Jaynes–Cummings–Hubbard model on the two-sublattice square lattice at filling 1/2

Each site of the infinite two-sublattice square lattice (A and B sites alternate as on a chessboard) holds any number of photons a, and one two-level atom with lowering operator σ, so that n = a†a + σ†σ counts excitations. An A site (1/2 of all) has 4 neighbours, and a B site has 4 neighbours.
H = −Σ_⟨ij⟩ K_ij + Σ u_i, with K_ij = a_i†a_j + h.c. and u = −10σ†σ − 20(a†σ + σ†a), to which B sites add 3n.
Bound e, the lowest energy per site at mean density ⟨n⟩ = 1/2.

Bounds and percentage ranges are rounded outwards (lower ends down, upper ends up), and the tail's coefficients down. Gaps and other percentages come from the printed numbers.

Anderson's bound writes H as a sum of overlapping cluster Hamiltonians h, each at least its lowest level. A chemical potential handles the density: replacing u by v = u + 23n shifts e by 11.5. Each h conserves N = Σ n, so small N can be diagonalized (levels at or near the minimum are rounded down, to certified floors). For the tail of large N, h is bounded by a sum of one-site floors, since ±K_ij ≤ n_i + n_j, and a tangent to the lower polariton, −5 − √(25 + 400n), gives u ≥ −392/23 − (200/23)n before the shift on B.
A bond, from A to B, has h = −K₁₂ + ¼v₁ + ¼v₂. For N = 0…3 the lowest levels are 0, −0.834, −0.793, 1.959. For whole n the floor is (237/92)n − 98/23 ≥ 2n − 98/23 on A and (153/46)n − 98/23 ≥ 2n − 98/23 on B, so h ≥ 2N − 196/23, which is at least −0.5218 from N = 4 on. So e ≥ −11.5 + 2 × (−0.834) ≥ −13.168.

For the star of bonds around a B site, let h be u + 25.2n at the centre, plus the mean of u + 25.2n − 4K over its 4 neighbours. For N = 0…7 the lowest levels are 0, −0.33, −0.555, −0.677, −0.68, 1.198, 4.688, 8.415, and none is below 12.309 from there to N = 11. For whole n the floor is 15.504n − 392/23 ≥ 3n − 392/23 on the centre and (719/230)n − 98/23 ≥ 3n − 98/23 on each of 4 tips, so h ≥ 3N − 784/23, which is at least 1.913 from N = 12 on. The stars add up to H with u replaced by u + 25.2n, so e ≥ −12.6 + 1/2 × (−0.68) ≥ −12.940.

Trial states bound e from above. The best Gutzwiller product of one-site states that was found has probabilities P(0), P(1), … ≈ 0.096, 0.901, 0.003, <0.001, … with |⟨a⟩| = 0.24 and |⟨σ⟩| = 0.25 on A, and 0.907, 0.093, <0.001, … with |⟨a⟩| = 0.20 and |⟨σ⟩| = 0.22 on B. From its unrounded amplitudes, on-site energy −12.6335 and hopping −0.1908 give e ≤ −12.824. Products of clusters of 2 sites, holding 1/4 of the bonds, give −12.841. Those of 4 sites, holding 1/2 of the bonds, give −12.862.

In the table, a cluster's bonds first have equal weights within a class, each with its share of its ends. Then each u, n and bond gets its own weight. The chemical potential is optimized for every entry. Sectors up to the listed N are certified one by one, on symmetric states, which hold the lowest level by Perron–Frobenius. An asterisk means that the tail's floor is reached, so a higher N could do better. Gaps from the reweighted bounds to −12.862 are relative to T = 0.162, the size of the hopping energy in the cluster product.
clusters | sites | N ≤ | states in the largest sector | e ≥ (equal) | e ≥ (reweighted) | gap | seconds
bonds | 2 | 18 | 72 | −13.168 | −13.168 | 189% | 0.1
pairs of adjacent bonds | 3, 3 | 7 | 106 | −13.070 | −13.024 | 100% | 0.4
4-rings | 4 | 8 | 421 | −13.023 | −13.023 | 99% | 0.2
stars | 5, 5 | 12 | 1868 | −12.983 | −12.940 | 48% | 2
two 4-rings on one bond | 6 | 15 | 212696 | −12.991 | −12.971* | 67% | 120

Once averaged over the lattice's symmetries, a state has the same ⟨n⟩, ⟨u⟩ and ⟨K⟩ throughout each class, and reweighting exploits that. The optimum of the equally weighted stars has these uncertified averages:
part | averages | its best share of the class's u or K
α: 1 A site of degree 4 | ⟨n⟩ = 0.86, ⟨u⟩ = −22.12 | <0.01
β: 4 B sites of degree 1 | ⟨n⟩ = 0.03, ⟨u⟩ = −0.71 | <0.01
4 bonds α–β | ⟨K⟩ = 0.16 | <0.01
γ: 1 B site of degree 4 | ⟨n⟩ = 0.14, ⟨u⟩ = −3.03 | 1.00
δ: 4 A sites of degree 1 | ⟨n⟩ = 0.97, ⟨u⟩ = −24.69 | 1.00
4 bonds γ–δ | ⟨K⟩ = 0.18 | 1.00
After reweighting, and leaving out any cluster whose bonds get almost no weight, ⟨u⟩ = −23.08 on A sites, ⟨u⟩ = −2.17 on B sites and ⟨K⟩ = 0.16 on bonds. Leaving the weights of n, of u or of the bonds unoptimized gives −12.950, −12.949 or −12.951. With all weights free, also making equivalent sites agree on every P(n) up to n = 4 adds nothing visible. Thus −12.940 ≤ e ≤ −12.862, and the Gutzwiller bound is too high by 23% to 72% of T.

With the hopping scaled by s, using reweighted stars:
s | e ≥ | Gutzwiller e ≤
1/4 | −12.815 | −12.807
1/2 | −12.836 | −12.807
3/4 | −12.876 | −12.807
5/4 | −13.037 | −12.897
3/2 | −13.171 | −13.009
2 | −13.525 | −13.314
As e is concave in s, the true hopping energy at s = 1 is at least (−13.171 + 12.862)/0.5 = −0.618 and at most (−12.862 + 12.815)/0.75 < −0.062.